Frustrating spins 1/2 on an elongated pentagonal pyramid

All 11 sites have spin s = 1/2. H = Σ J Sᵢ·Sⱼ over 20 bonds:
J = 1 on 1–6, 1–11, 2–7, 2–11, 3–8, 3–11, 4–9, 4–11, 5–10, 5–11
J = x on 1–2, 1–5, 2–3, 3–4, 4–5, 6–7, 6–10, 7–8, 8–9, 9–10
As x rises from 0, bound the first point x* at which the ground state's total spin changes.

Bounds are rounded outwards (lower ones down, upper ones up), and the intercepts and slopes of the states' lines are rounded up.

Write H = A + xB. For x ≤ 0, Lieb–Mattis applies to the sublattices {1…5} and {6…11}, of spins 5×1/2 = 5/2 and 6×1/2 = 3, so S = 1/2. Let E be the lowest energy with S = 1/2, and F that of the other 5 sectors. Certified diagonalization (<0.1 s) gives, at x = 0:
S | multiplets | energy ≥ | slope ⟨B⟩ ≤
1/2 | 132 | −4.579 | 0.905
3/2 | 165 | −3.685 | 1.743
5/2 | 110 | −2.720 | 2.243
7/2 | 44 | −1.697 | 2.480
The 2 sectors left out have energy ≥ −0.619.

Split B into solvable pieces, with S(…) summing spins:
  0.5 S₁·S(2,5) ≥ −0.5×(1/2)×(1 + 1) = −0.5; likewise S₂·S(1,3), S₃·S(2,4), S₄·S(3,5) and S₅·S(1,4)
  0.5 S₆·S(7,10) ≥ −0.5×(1/2)×(1 + 1) = −0.5; likewise S₇·S(6,8), S₈·S(7,9), S₉·S(8,10) and S₁₀·S(6,9)
Pairs in several pieces get their full J: 2×0.5 = 1 on 1–2, 6–7 (and pairs equivalent by symmetry). So B ≥ −5×0.5 − 5×0.5 = −5. By Weyl, F ≥ −3.685 − 5x while E's state at x = 0 gives E ≤ −4.578 + 0.905x, so x* ≥ 0.893/5.905 ≥ 0.151.

E and F are concave, so they lie above their chords and below their states' lines ⟨A⟩ + x⟨B⟩. The spin holds while one of E's lines is under F's chords, and has changed once one of F's lines is under E's chords.
x = 2: E ≥ −9.195 with line −2.101 − 3.546x, and F ≥ −7.795 (S = 3/2) with line −0.975 − 3.409x.
  −4.578 + 0.905x minus F's chord is −0.893 at 0 and 5.027 at 2, so x* ≥ 2×0.893/5.92 ≥ 0.30.
x = 1: E ≥ −5.848 with line −2.893 − 2.953x, and F ≥ −4.666 (S = 3/2) with line −2.016 − 2.649x.
  [0, 1] is safe: at worst, where two of E's lines meet at 1.685/3.858, −4.182 < −4.114.
  [1, 2] is safe: at worst, where two of E's lines meet at 0.792/0.593, −6.836 < −5.717.

So S = 1/2 for every x up to 2, and x* is larger, if it exists. Classical spins start to cant near 0.106. Further diagonalization finds a ground state with S = 1/2 at x = 3, 5 and 10.